Weighted Anderson clusters for the spin-(1, ½) Heisenberg cross-coupled ladder with biquadratic exchange

Each cell n ∈ ℤ has spins aₙ and bₙ of lengths 1 and ½ (ħ = 1), and

H = Σₙ [aₙ·aₙ₊₁ + bₙ·bₙ₊₁ + 0.75 aₙ·bₙ + aₙ·bₙ₊₁ + bₙ·aₙ₊₁ + (aₙ·aₙ₊₁)²].

Bound the ground-state energy per cell, e, by sharing each coupling among its copies in a finite cluster, equally and then optimally.

Gaps come from the printed, rounded bounds.

If the translates of K add up to H, then e is at least K's lowest level. All bounds are verified and rounded outwards. On the consecutive sites a₁, b₁, a₂, b₂ (written a₁…b₂), equal shares give

K = a₁·a₂ + b₁·b₂ + (3/8) (a₁·b₁ + a₂·b₂) + a₁·b₂ + b₁·a₂ + (a₁·a₂)².

For total spin 0, with a₁ + b₁ of length ½ or 3/2, the matrix is [[1/2, √2], [√2, −3/8]]. The sectors of K begin at (1 − √561)/16 ≈ −1.418 for total spin 0 (2 multiplets), −1.084 for 1 (4), 0.625 for 2 (3) and 3.625 for 3 (1). So e ≥ −1.418.

On a₁…a₃, equal shares give

K = (1/2) [a₁·a₂ + a₂·a₃ + b₁·a₂ + b₂·a₃ + (a₁·a₂)² + (a₂·a₃)²] + b₁·b₂ + (3/8) (a₁·b₁ + a₂·b₂) + a₁·b₂.

The sectors of K begin at −0.913 for total spin 0 (4 multiplets), −0.9351 for 1 (9), −0.720 for 2 (8), 0.775 for 3 (4) and 3.625 for 4 (1). So e ≥ −0.936.

The lowest multiplet has ⟨a₁·a₂⟩ = −0.55 and ⟨a₂·a₃⟩ = −0.89; ⟨a₁·b₁⟩ = −0.06 and ⟨a₂·b₂⟩ = 0.21; ⟨b₁·a₂⟩ = −0.83 and ⟨b₂·a₃⟩ = −0.52; ⟨(a₁·a₂)²⟩ = 1.25 and ⟨(a₂·a₃)²⟩ = 1.32. To first order, moving part of a positive coupling to a copy with a higher mean raises the level. Optimizing and rounding gives

K = 0.55 a₁·a₂ + 0.45 a₂·a₃ + b₁·b₂ + 0.25 a₁·b₁ + 0.5 a₂·b₂ + a₁·b₂ + 0.35 b₁·a₂ + 0.65 b₂·a₃ + 0.5 (a₁·a₂)² + 0.5 (a₂·a₃)².

The sectors of K begin at −0.849 for total spin 0, −0.857 for 1, −0.842 for 2, 0.528 for 3 and 3.625 for 4. So e ≥ −0.857. This cluster's −0.853 in the table below uses the shares before rounding.

Matrix-product states of bond dimension χ give e ≤ −0.209 (χ = 2), −0.440 (χ = 4), −0.532 (χ = 8), −0.545 (χ = 16) and −0.549 (χ = 32 to 48). For 9 of the 14 clusters tried, picked by their results, the table has the lower bound with equal shares, that level's total spin, and the bound with optimized shares. A gap is the distance to −0.549 as a fraction of that bound's depth below the infinite-temperature energy of 4/3.

cluster | spins | states | equal shares | total spin | gap | optimized | gap | time
a₁…b₂ | 4 | 36 | −1.418 | 0 | 46% | −1.418 | 46% | 0.01 s
a₁…a₃ | 5 | 108 | −0.936 | 1 | 21% | −0.853 | 16% | 0.03 s
a₁…b₃ | 6 | 216 | −0.817 | 3/2 | 14% | −0.795 | 13% | 0.1 s
a₁…a₄ | 7 | 648 | −0.802 | ½ | 13% | −0.709 | 8.5% | 0.3 s
a₁…b₄ | 8 | 1296 | −0.834 | 0 | 15% | −0.695 | 7.8% | 0.8 s
b₁…b₅ | 9 | 2592 | −0.872 | ½ | 17% | −0.690 | 7.5% | 1 s
a₁…a₅ | 9 | 3888 | −0.722 | 2 | 9.2% | −0.642 | 4.9% | 2 s
a₁…b₅ | 10 | 7776 | −0.743 | 3/2 | 10% | −0.632 | 4.4% | 4 s
b₁…b₆ | 11 | 15552 | −0.773 | 1 | 12% | −0.632 | 4.4% | 19 s

So −0.632 ≤ e ≤ −0.549. The lower bound comes from the row a₁…b₅, by a separate certificate that is not printed. Optimized, a₁…a₄ already beats the −0.722 of nine spins with equal shares. On b₁…b₅ optimizing gains 0.182. With the rest kept equal, reweighting aₙ·aₙ₊₁, bₙ·bₙ₊₁, aₙ·bₙ₊₁ and bₙ·aₙ₊₁ alone recovers 73% of the unrounded gain; aₙ·bₙ alone, 32%; (aₙ·aₙ₊₁)² alone, 10% (separate gains need not add up).

On b₁…b₆, the rounded shares below, listed from left to right, prove e ≥ −0.635. This cluster's −0.632 in the table above uses the shares before rounding. At the optimum, some state of the lowest level gives all copies of a term one mean. The means are uncertified.

term | copies' means at equal shares | new shares | common mean at the optimum | trial state
aₙ·aₙ₊₁ | −0.76, −0.71, −0.58, −0.70 | 0.16, 0.34, 0.34, 0.16 | −0.661 | −0.679
bₙ·bₙ₊₁ | −0.25, −0.22, −0.19, −0.18, −0.01 | 0, 0.18, 0.32, 0.33, 0.17 | −0.125 | −0.156
aₙ·bₙ | 0.31, 0.28, 0.27, 0.16, −0.17 | 0.04, 0.23, 0.21, 0.23, 0.04 | 0.175 | 0.217
aₙ·bₙ₊₁ | −0.73, −0.74, −0.73, −0.77 | 0.25, 0.34, 0.36, 0.05 | −0.645 | −0.627
bₙ·aₙ₊₁ | −0.84, −0.77, −0.52, −0.38, −0.56 | 0, 0.05, 0.36, 0.34, 0.25 | −0.643 | −0.627
(aₙ·aₙ₊₁)² | 1.39, 1.40, 1.32, 1.14 | 0.17, 0.33, 0.34, 0.16 | 1.311 | 1.375

Periodic rings have the uncertified energies per cell −0.6469 for 4 cells (below [−0.632, −0.549]), −0.4345 for 5 (above) and −0.5831 for 6 (inside).

With coupling J on (aₙ·aₙ₊₁)², the cluster a₁…a₃ has these rounded best shares. The upper bounds use χ ≤ 16.

J | equal-share bound | shares of aₙ·aₙ₊₁ | aₙ·bₙ | bₙ·aₙ₊₁ | (aₙ·aₙ₊₁)² | e ≥ | e ≤
0.25 | −2.220 | 0.5, 0.5 | 0.5, 0.25 | 0.3, 0.7 | 0.1, 0.15 | −2.182 | −1.896
0.5 | −1.704 | 0.4, 0.6 | 0.4, 0.35 | 0.1, 0.9 | 0.2, 0.3 | −1.612 | −1.383
1.5 | −0.380 | 0.52, 0.48 | 0.34, 0.41 | 0.28, 0.72 | 0.64, 0.86 | −0.326 | 0.070
2 | 0.143 | 0.5, 0.5 | 0.35, 0.4 | 0.3, 0.7 | 0.9, 1.1 | 0.188 | 0.619